He₂³⁺ at a bond length of 6 in a trap, lowest πu state: a short moment bootstrap, with its complete proof

An electron moves around two fixed nuclei on the z axis: A, of charge 2, at z = −3, and B, of charge 2, at z = 3. Its distances are a from A, b from B and r from the origin. A harmonic trap of frequency 1.5 is centred on the origin. E is the lowest level with angular momentum 1 about the z axis. In atomic units, without the constant Coulomb energy between A and B,
  H = −∇²/2 + V, with V = −2/a − 2/b + 9r²/8.
A large variational calculation gives a computed E, which guides the searches but is not used in the proofs. The task is to bound E from both sides without a basis set, by a proof that can be checked by hand.

Use the prolate spheroidal coordinates λ = (a + b)/6 and μ = (a − b)/6, and let p = λ² − μ², so that λ ≥ 1, −1 ≤ μ ≤ 1 and V = 81(−1 + λ² + μ²)/8 − 4λ/(3p). The lowest state is unique and has no nodes beyond those that its symmetry forces, so it is χ times a function of λ and μ that is even in μ, where χ = x + iy. As ∇²χ = 0, ∇²(χf) = χΔf, where Δf = ∇²f + 2∇χ·∇f/χ. Then
  |∇λ|² = (λ² − 1)/(9p), |∇μ|² = (1 − μ²)/(9p), ∇λ·∇μ = 0, Δλ = 4λ/(9p), Δμ = −4μ/(9p).

Let ψ be the lowest state, ⟨X⟩ the mean of X with weight |ψ|², and g = ∇ ln(ψ/χ). For any function f, ⟨f(H − E)⟩ = 0, which after integrating by parts reads
  ⟨f|g|²/2 + f(V − E) − Δf/4⟩ = 0.
For any vector field Y, integrating by parts gives
  ⟨Y·g + div Y/2⟩ = 0,
where div includes the weight |χ|², so that div(h∇v) = ∇h·∇v + hΔv. Here Y and ∇f must stay bounded near the charges, have no jumps, and grow at most like a power, so that no boundary term is left. The bootstrap keeps a few of these identities, forgets that they come from a wave function, and allows any probability distribution of the configuration and of g that satisfies them. The bound is the lowest energy of any allowed distribution. An identity that this distribution already satisfies can't improve it alone. One that it violates may not either, if other distributions tie with it. To prove a bound, add the identities with multipliers, so that f and Y become sums. Completing the square in g gives
  ⟨f(V − E) − Δf/4 + div Y/2 − |Y|²/(2f)⟩ ≤ 0, provided that f ≥ 0.
So if the function in these brackets is nowhere negative with E₀ in place of E, then (E − E₀)⟨f⟩ ≥ 0, and E ≥ E₀. “Proved” means that this was verified rigorously for all configurations by Bernstein subdivision. Proved bounds are rounded outwards. Limits are for ε → 0⁺, and a vanishing probability can still add to a mean that is large there. The distributions are rounded, so they meet even the kept identities only to within about 3% of their terms.

Each round scans a list of 15 simple identities for single additions, taking each f with its matching Y. It also looks for groups, by adding all the identities up to some degree and, if they gain, dropping the least useful in turn. It sets aside additions that gain too little, are numerically doubtful, or would make more than 8 identities in all. Of the rest it keeps the one with the largest estimate of ln(old gap/new gap)/(n + 1), even if another has a better bound. Here n is the number of identities added, and the gap is to the computed E. Any other additions shown are picked afterwards, and only if their bounds are worse and don't nearly tie. The tests on the distributions also come afterwards, and play no part in the choice.

Start with (1) and (2):
  (1) f = 1: ⟨|g|²⟩/2 + 81⟨−1 + λ² + μ²⟩/8 − 4⟨λ/p⟩/3 − E = 0.
  (2) Y = ∇λ: ⟨∇λ·g⟩ + 2⟨λ/p⟩/9 = 0.
With f = 1 and Y = 15∇λ, E ≥ 1.75 is proved.
The allowed distribution with the lowest energy is about this one (computed), which no wave function has:
  probability 1 at λ = 1.07, μ = 0 (in the midplane), with g = −15∇λ

Round 1. Some of the candidate identities, tested on this distribution with E = 1.75:
  (3) Y = μ²∇λ: ⟨μ²∇λ·g⟩ + 2⟨λμ²/p⟩/9 = 0.
    Here the left side is 0 + 0 ≈ 0.00.
  (4) Y = μ∇μ: ⟨μ∇μ·g⟩ + ⟨1/p⟩/18 − 5⟨μ²/p⟩/18 = 0.
    Here the left side is 0 + 0.0485 + 0 ≈ 0.0485.
  (5) Y = λ∇λ: ⟨λ∇λ·g⟩ + 5⟨λ²/p⟩/18 − ⟨1/p⟩/18 = 0.
    Here the left side is −0.226 + 0.278 − 0.049 ≈ 0.003.
  (6) f = λ: ⟨λ|g|²⟩/2 − ⟨λ/p⟩/9 − 4⟨λ²/p⟩/3 + 81⟨λ(−1 + λ² + μ²)⟩/8 − E⟨λ⟩ = 0.
    Here the left side is 1.69 − 0.10 − 1.33 + 1.57 − 1.87 ≈ −0.04.
  (7) f = λ²: ⟨λ²|g|²⟩/2 − ⟨(λ² − 1)/p⟩/18 − 2⟨λ²/p⟩/9 − 4⟨λ³/p⟩/3 + 81⟨λ²(−1 + λ² + μ²)⟩/8 − E⟨λ²⟩ = 0.
    Here the left side is 1.81 − 0.007 − 0.22 − 1.43 + 1.68 − 2.00 ≈ −0.17.
  (8) Y = λ²∇λ: ⟨λ²∇λ·g⟩ + ⟨λ³/p⟩/3 − ⟨λ/p⟩/9 = 0.
    Here the left side is −0.242 + 0.357 − 0.104 ≈ 0.011.
  (9) Y = λμ∇μ: ⟨λμ∇μ·g⟩ + ⟨λ/p⟩/18 − 5⟨λμ²/p⟩/18 = 0.
    Here the left side is 0 + 0.0519 + 0 ≈ 0.0519.
Adding identities to those kept so far would give (computed):
  (3): no gain (meaning under about 1% of what is left to gain)
  (4) and (5): E ≥ 2.24
  (5): E ≥ 1.84
  (5) and (6): E ≥ 1.84
  (7) and (8): E ≥ 1.84
  (4): E ≥ 2.13
  (9): E ≥ 2.12
Keep (4) and (5). The optimum is near f = 1 and Y = (0.864 + 13.2λ)∇λ + 8.06μ∇μ.
The search goes on, and adds identities in one more round. A short proof is then sought for each round in turn, from the last back, and this is the latest round that gives one. The best bound proved along the way, by Bernstein subdivision, is E ≥ 2.4612, with f = 1 + 0.501μ⁴ and Y = (0.607 + 13.31λ + 7.2μ⁴)∇λ + 12.636μ∇μ.

For a short proof, settle for E₀ = 2.2. Try larger and larger scales for the multipliers, rounding them to whole numbers one at a time and optimizing the rest again. The shortest proof found has f = 5 and Y = (4 + 66λ)∇λ + 40μ∇μ. Then
  Δf = 0
  div Y = −2(13 − 8λ − 165λ² + 100μ²)/(9p)
  |Y|² = (4 + 66λ)²(λ² − 1)/(9p) + 1600μ²(1 − μ²)/(9p)
  U = f(V − E₀) − Δf/4 + div Y/2 = −(8(13 + 52λ − 165λ² + 100μ²) + 9p(493 − 405λ² − 405μ²))/(72p)
No term of f is negative, so it remains to show that 2fU ≥ |Y|². Multiply by D = 36(λ² − μ²), which is positive:
  2DU = −104 − 416λ − 3117λ² + 3637μ² + 3645λ⁴ − 3645μ⁴
  D|Y|² = −64 − 2112λ − 17360λ² + 6400μ² + 2112λ³ + 17424λ⁴ − 6400μ⁴
  N = D(2fU − |Y|²) = −456 + 32λ + 1775λ² + 11785μ² − 2112λ³ + 801λ⁴ − 11825μ⁴
Take out factors that can't be negative in any configuration:
  N = 5(221 + 49λ³)(λ − 1)/3 + 5(1 − μ²)(8 + 2365μ²) + (383 + 2158λ)(λ − 1)³/3
In the final forms, every term is a product of squares and of factors that are nonnegative in the allowed ranges, so N ≥ 0 everywhere, and E ≥ 2.2.

For an upper bound, try ψ = χP exp(−S), with S = αλ and P a polynomial. With the parameters optimized (computed), a constant polynomial gives 3.472. Add up to three more terms, one at a time, for as long as each closes at least 5% of the gap to the computed E and leaves the working short.
For the first of them, eight candidates are tried. The best, and a few of those that do clearly worse, would give:
  λ²μ²: 2.723
  μ²: 2.700
  (1 − μ²)(λ² − 1): 3.117
Keep μ².
The other seven are tried for the next term, and are listed in the same way:
  λμ²: 2.700
  λ³: 2.700
  μ⁴: 2.516
Keep μ⁴.
The other six are tried for the next term. The best, λ³, would give 2.516, which gains too little, so it is not kept.

Take S = 15λ and P = 2 − 7μ² + 6μ⁴. By the variational principle E ≤ ⟨WP² + |∇P|²/2⟩/⟨P²⟩, where ⟨X⟩ is now the mean of X with weight |χ|² exp(−2S). Here
  W = V + ΔS/2 − |∇S|²/2 = 25/(2p) − 81/8 + 2λ/p − 25λ²/(2p) + 81λ²/8 + 81μ²/8
  P² = 4 − 28μ² + 73μ⁴ − 84μ⁶ + 36μ⁸
  |∇P|²/2 = 2(49μ² − 217μ⁴ + 312μ⁶ − 144μ⁸)/(9p)
The volume element times |χ|² is proportional to (1 − μ²)(λ² − 1)(λ² − μ²), with μ from 0 to 1 and λ from 1 to ∞. Every integrand is then a polynomial times exp(−kλ), and the integrals Aₙ of λⁿ exp(−kλ) obey Aₙ = A₀ + nAₙ₋₁/k.
With the exact means, ⟨P²⟩ ≈ 2.0278 and ⟨WP² + |∇P|²/2⟩ ≈ 5.1048, which proves E ≤ 2.518.

Together, 2.2 ≤ E ≤ 2.518, a window of 0.318.